Relaxation rate of a birth–death process with pairwise autocatalysis

A count n = 0, 1, 2, … rises by one at rate b(n) = 6 + n + 0.1n(n − 1) (inflow + division + pairwise autocatalysis) and falls by one at rate d(n) = n + 0.1n(n − 1)(n − 2) (decay + three-body loss). Bound the generator's gap Δ, with no cut-off on n.

Bounds are rounded outwards (lower ones down, upper ones up), and the constant B in Hardy's inequality is rounded up. Percentages come from the printed bounds.

For any observable f, the differences f(n+1) − f(n) decay under a tridiagonal matrix whose row n is −d(n), a(n) = b(n) + d(n+1), −b(n+1). Constants drop out, so its lowest level is Δ. A positive trial vector with successive ratios v(n) gives Chen's Barta-type bound Δ ≥ inf κ(n), κ = a(n) − d(n)/v(n−1) − b(n+1)v(n).
With v = 1, κ = 0.3n² − 0.5n, and runs 0, −0.2, 0.2, 1.2, 2.8, 5, …. Its least value is at n = 1, and gives no bound.

From π(n+1)/π(n) = b(n)/d(n+1), the equilibrium π runs 0.0031, 0.019, 0.066, 0.150, 0.225, 0.229, 0.166, 0.089, 0.037, 0.012, 0.0033, …, with median 5. Hardy's inequality gives Δ ≥ 1/(4B), where B is the largest product of a tail's probability and the resistance Σ1/(πb) between it and the median. From the unrounded π, the largest on each side are 0.238 × 1.09 for n ≤ 3 and 0.142 × 0.738 for n ≥ 7. So Δ ≥ 1/(4 × 0.26) ≥ 0.961.

To force κ ≥ x, take p(n) = b(n+1)v(n) from the pivots p(n) = a(n) − x − b(n)d(n)/p(n−1):
n | b | d | a | p at x = 2.95, rounded down | at 2.96, up
0 | 6 | 0 | 7 | 4.05 | 4.04
1 | 7 | 1 | 9 | 4.321 | 4.308
2 | 8.2 | 2 | 11.8 | 5.054 | 5.034
3 | 9.6 | 3.6 | 16 | 6.211 | 6.175
4 | 11.2 | 6.4 | 22.2 | 7.709 | 7.632
5 | 13 | 11 | 31 | 9.5 | 9.304
6 | 15 | 18 | 43 | 11.62 | 11.03
7 | 17.2 | 28 | 58.8 | 14.4 | 12.18
8 | 19.6 | 41.6 | 79 | 19.42 | 9.098
9 | 22.2 | 59.4 | 104.2 | 33.34 | −43.7
10 | 25 | 82 | 135 | – | –
As p(9) ≥ b(10), continue with v = 1. Then κ(10 + j) − 2.95 ≥ 0.3j² + 5.5j + 22.05 ≥ 0, so Δ ≥ 2.95. The pivot −43.7 shows that a finite block has a level at or below 2.96, so Δ ≤ 2.96.

The same two tests, with x optimized:
pivots kept | tail v | Δ ≥ | Δ ≤ | width over the best upper bound | seconds
2 | 1 | none | 5.18 | – | 0.04
4 | 1 | 0.811 | 3.74 | 99% | 0.05
6 | 1 | 2.46 | 3.18 | 24% | 0.05
7 | 1 | 2.81 | 3.052 | 8.2% | 0.04
9 | 1 | 2.9474 | 2.965 | 0.60% | 0.04
11 | 1 | 2.95389 | 2.95461 | 0.024% | 0.05
13 | 1 | 2.95410 | 2.95413 | 0.0010% | 0.05

So 2.95410 ≤ Δ ≤ 2.95413, a width of 0.0010% of the upper bound. Hardy reaches 33% of that bound. The test function n has ⟨b⟩/Var n ≈ 12.74/2.877, about 1.50 times that bound (uncertified).